Is there a complete gap above band 2 of a square lattice with plane group p4gm?

An atom in the infinite continuum has H = −∇² + V with

V = −2 cos x cos y − 0.6 (sin 2x sin y − sin x sin 2y) + 0.3 (sin 3x sin 2y − sin 2x sin 3y).

Lengths are in units of a/2π and energies of (2πħ/a)²/2m, for a square of side a. Reciprocal vectors G = (h, j) have integer entries, and |G|² = h² + j². Bound Δ = min E₃(k) − max E₂(k), over the whole Brillouin zone of the primitive cell.

Bounds are rounded outwards (lower ones down, upper ones up), and squared distances are rounded up. Percentages and bounds on Δ come from the printed numbers, unless marked “before rounding” or “by slope”.

Term by term V ≥ −(2×1 + 0.6×2 + 0.3×2) = −3.8, and subdividing the cell proves V ≥ v = −2.01. Treated as separate oscillators (uncertified), the wells give Δ ≈ 1.8.

well at (in units of π) | per primitive cell | V | curvatures κ | quanta √(2κ) | lowest level
(0, 0) | 2 | −2.00 | 2.00, 2.00 | 2.00, 2.00 | 0
(0.31, 0.69) | 4 | −0.41 | 1.87, 2.98 | 1.93, 2.44 | 1.78

Symmetry and time reversal leave 1/8 of the zone, a triangle with corners Γ = (0, 0), X = (1/2, 0) and M = (1/2, 1/2), where |k|² ≤ 1/2. Plane waves up to a cutoff give upper bounds. On the rest H(k) ≥ d(G) = (|G| − |k|max)² − 2.01. If every d exceeds 1.1, subtracting Σ V|G⟩⟨G|V/(d − 1.1) over them (Schur) gives a lower matrix, whose levels below 1.1 are lower bounds at every k. Where a coarse search puts the edges, the two matrices give:

G² up to | waves | least d | E₂ at Γ | E₃ at M
2 | 9 | (√4 − 0.707)² − 2.01 ≈ −0.3 | ≤ 0.001, no lower bound | ≤ 0.816, no lower bound
5 | 21 | (√8 − 0.707)² − 2.01 ≈ 2.5 | [−0.1174, −0.1084] | [0.559, 0.674]
13 | 45 | (√16 − 0.707)² − 2.01 ≈ 8.8 | [−0.11124, −0.11075] | [0.66095, 0.66175]
29 | 97 | (√32 − 0.707)² − 2.01 ≈ 22.5 | [−0.111023, −0.111016] | [0.661266, 0.661279]

With 97 waves, the symmetry points and corners show that Δ ≤ 0.662 + 0.112 = 0.774:

k | levels for V = 0 | lower bands, roughly | E₂ | E₃
Γ | 0, 1 (×4) | −0.47 | [−0.112, −0.111] | [0.833, 0.834]
X | 1/4 (×2), 5/4 (×4) | −0.32 | [−0.316, −0.315] | [1.042, 1.043]
M | 1/2 (×4) | −0.29 | [−0.290, −0.289] | [0.661, 0.662]

In between, use that H(k) − |k|² is affine in k. Cut the domain into six cells and freeze the two lowest states of each centre. Their top Ritz value is at least E₂ and convex in k, so the corners prove E₂ ≤ −0.101:

corners | top Ritz value there
Γ, (1/8, 0), (1/16, 1/16) | −0.101, −0.120, −0.116
(1/16, 1/16), (1/8, 0), (1/8, 1/8) | −0.116, −0.120, −0.137
(1/8, 0), (1/4, 0), (1/8, 1/8) | −0.123, −0.163, −0.127
(1/8, 1/8), (1/4, 0), (1/4, 1/4) | −0.133, −0.147, −0.191
(1/4, 0), X, (1/4, 1/4) | −0.163, −0.273, −0.152
(1/4, 1/4), X, M | −0.177, −0.226, −0.193

For E₃, cut the domain afresh, and in each cell add to the lower matrix a large multiple of the projector on the centre's two lowest states. That has rank two, so the least eigenvalue μ is still at most E₃. For any point c, μ − |k − c|² is concave in k, so its least value at the corners bounds the whole cell. With rounded entries this gives E₃ ≥ 0.653:

corners | μ there | c | squared distance to c | least difference
Γ, X, (1/4, 1/4) | 0.721, 0.975, 0.706 | (0.14, 0.14) | 0.040, 0.150, 0.025 | 0.681
(1/4, 1/4), X, (1/2, 1/4) | 0.678, 1.013, 0.758 | (1/4, 1/4) | 0, 0.125, 0.063 | 0.678
(1/4, 1/4), (1/2, 1/4), (3/8, 3/8) | 0.727, 0.747, 0.673 | (3/8, 3/8) | 0.032, 0.032, 0 | 0.673
(3/8, 3/8), (1/2, 1/4), (1/2, 3/8) | 0.664, 0.759, 0.684 | (3/8, 3/8) | 0, 0.032, 0.016 | 0.664
(3/8, 3/8), (1/2, 3/8), (7/16, 7/16) | 0.679, 0.682, 0.664 | (7/16, 7/16) | 0.008, 0.008, 0 | 0.664
(7/16, 7/16), (1/2, 3/8), M | 0.664, 0.682, 0.653 | M | 0.008, 0.016, 0 | 0.653

Conversely, E₂ ≥ −0.111023 at Γ and E₃ ≤ 0.661279 at M, so Δ ≤ 0.772302. The slack is the distance to that, as a share of its size. Now bisect the worst cell repeatedly, each half keeping its parent's bound if that is better. Here the corner values and distances aren't rounded. For comparison, the last column uses only that √(E + 2.01) has slope at most 1 in k, with at least as many cells.

cells | max E₂ ≤ | min E₃ ≥ | Δ ≥ | slack | time | Δ ≥, by slope
1 + 1 | 0.075 | 0.448 | 0.373 | 52% | 11 ms | −1.233
6 + 6 | −0.101 | 0.653 | 0.754 | 2.4% | 84 ms | −0.038
24 + 24 | −0.111016 | 0.661266 | 0.772282 | 0.0026% | 0.3 s | 0.424

So 0.772282 ≤ Δ ≤ 0.772302, and the gap is complete. Before rounding, the cutoff's uncertainty in the two levels behind the upper bound makes up nearly all of this interval. Discarding the cells whose bounds rule them out puts the maximum within 0.004 of Γ and the minimum within 0.0079 of M, up to symmetry, so the gap is indirect. The oscillator estimate is about 2.3 times the gap.

The same proof at other depths gives:

V scaled by | max E₂ | min E₃ | Δ
0.25 | [0.742, 0.743] | [0.601, 0.602] | [−0.142, −0.140]
0.5 | [0.470, 0.471] | [0.658, 0.659] | [0.187, 0.189]
0.75 | [0.185, 0.186] | [0.676, 0.677] | [0.490, 0.492]
1 | [−0.111023, −0.111016] | [0.661266, 0.661279] | [0.772282, 0.772302]

The gap opens between 0.25 and 0.5 times this depth.